Glauber dynamics of the three-state Potts model on the Lieb lattice

Every site of the Lieb lattice (each corner site has 4 neighbours; each edge site has 2 neighbours) has a colour a, b or c. A configuration's weight has a factor 5/2 per bond with equal colours. At rate 1 each site is redrawn given the rest. Bound the generator's least nonzero decay rate Δ, for all large periodic systems whose sides are multiples of 6 cells.

All bounds and ranges are rounded outwards (lower limits down, upper ones up). The percentage width comes from the printed bounds.

Dobrushin's bound. A one-site difference between two coupled copies heals at rate 1. It spreads to a neighbour no faster than its influence, the total variation by which it changes that neighbour's law. So Δ ≥ 1 − Σ influence. Throughout, outside neighbours are treated as independent, even if shared or adjacent, which only adds cases. A site's law, as one neighbour (the partner) changes, with one row for each value of its odds, up to symmetry:
other neighbours | odds a:b:c without the partner | odds if the partner is a, b, c | influence
corner site:
abc | 1:1:1 | 5:2:2, 2:5:2, 2:2:5 | 1/3
aab | 25:10:4 | 125:20:8, 25:25:4, 5:2:2 | 325/918
aaa | 125:8:8 | 625:16:16, 125:20:8, 125:8:20 | 500/3723
edge site:
a | 5:2:2 | 25:4:4, 5:5:2, 5:2:5 | 15/44
Here weighting corner and edge sites 25:18 multiplies each term by the neighbour's weight over the site's, and 1 − max((72/25)·15/44, (25/9)·325/918) gives Δ ≥ 0.0165.

Pairs. Minus the generator is a sum H of projectors hₓ = 1 − (conditional average over site x), which commute unless adjacent, so H² ≥ H + Σ{h,h′} over bonds. Also {h,h′} ≥ −c(th + h′/t) for any t > 0, with c the two sites' maximal correlation given the rest. The largest distinct values:
their odds without each other | joint weights | c²
125:8:8, 5:2:2 | [[3125,500,500], [80,80,32], [80,32,80]] | 0.0458
125:8:8, 2:5:2 | [[625,625,250], [16,100,16], [16,40,40]] | 0.0379
25:10:4, 5:2:2 | [[625,100,100], [100,100,40], [40,16,40]] | 0.112
25:10:4, 2:5:2 | [[125,125,50], [20,125,20], [8,20,20]] | 0.109
25:10:4, 2:2:5 | [[125,50,125], [20,50,50], [8,8,50]] | 0.0861
1:1:1, 5:2:2 | [[25,4,4], [10,10,4], [10,4,10]] | 5/44
So c ≤ 0.3371. Then weighting corner and edge sites 17:12 multiplies each term by the neighbour's weight over the site's, and 1 − max((48/17)·0.3371, (17/6)·0.3371) gives Δ ≥ 0.0448.

The coefficient of h may depend on the other sites, which h leaves alone. An exact check shows {h,h′} + ah + a′h′ ≥ 0 with these a, listed by the site's odds without its partner, for partner a, b, c:
corner site: 125:8:8 → 0.23, 0.059, 0.059; 25:10:4 → 0.287, 0.23, 0.212; 25:4:10 → 0.287, 0.212, 0.23; 10:25:4 → 0.23, 0.287, 0.212; 1:1:1 → 0.248, 0.248, 0.248; 10:4:25 → 0.23, 0.212, 0.287; 8:125:8 → 0.059, 0.23, 0.059; 4:25:10 → 0.212, 0.287, 0.23; 4:10:25 → 0.212, 0.23, 0.287; 8:8:125 → 0.059, 0.059, 0.23
edge site: 5:2:2 → 0.46, 0.46, 0.46; 2:5:2 → 0.46, 0.46, 0.46; 2:2:5 → 0.46, 0.46, 0.46
Over its bonds, a site's a add up, for example, to 2·0.23 + 2·0.23 = 0.92 amid aabb (corner); 0.212 + 0.212 + 2·0.248 = 0.92 amid aabc (corner); 2·0.23 + 2·0.23 = 0.92 amid aacc (corner); 2·0.23 + 2·0.23 = 0.92 amid bbcc (corner); 0.46 + 0.46 = 0.92 amid ab (edge); 0.46 + 0.46 = 0.92 amid ac (edge); 0.46 + 0.46 = 0.92 amid bc (edge). The largest possible sum is 0.92, so Δ ≥ 0.08.

Clusters. A semidefinite program shares the products in H² among the bonds and the connected sets of k sites, so that each set's Σb{h,h′} + Σah is ≥ 0 for every boundary. Then Δ ≥ 1 − Σa, summed over the sets that contain a site.
k | shapes | boundary cases | Δ ≥ (each a constant) | Δ ≥ (each a depends on the neighbours) | unknowns in the latter | seconds
2 | 1 | 30 | 0.0465 | 0.0813 | 39 | 0.04
3 | 2 | 121 | 0.0692 | 0.130 | 124 | 1
Without the positive products of non-neighbours, k = 3 gives 0.107.

Upper bound. Δ ≤ ⟨H²⟩/⟨H⟩ for any test function. Take Σεₓuₓ, with u = 1, 0, 0 on a, b, c and ε of one sign, of size 3:2 on corner and edge sites. With dₓ = hₓuₓ, the ratio is 1 + 2Σ_bonds Re(ε*ε′)⟨dd′⟩/Σ_sites |ε|²⟨d²⟩. Each average lies between its extremes over all boundary conditions of a surrounding patch:
patch | ⟨d²⟩ corner | ⟨d²⟩ edge | ⟨dd′⟩ | Δ ≤
6 sites (0.02 s) | 0.107 to 0.162 | 0.142 to 0.217 | −0.0539 to −0.0306 | 0.541
10 sites (0.05 s) | 0.115 to 0.16 | 0.158 to 0.197 | −0.0503 to −0.034 | 0.459
12 sites (0.2 s) | 0.12 to 0.159 | 0.159 to 0.196 | −0.0497 to −0.0351 | 0.439
Per cell, the last is 1 + (−48·0.0351)/(9·0.159 + 8·0.196). So 0.130 ≤ Δ ≤ 0.439, a width of 70% of the upper bound.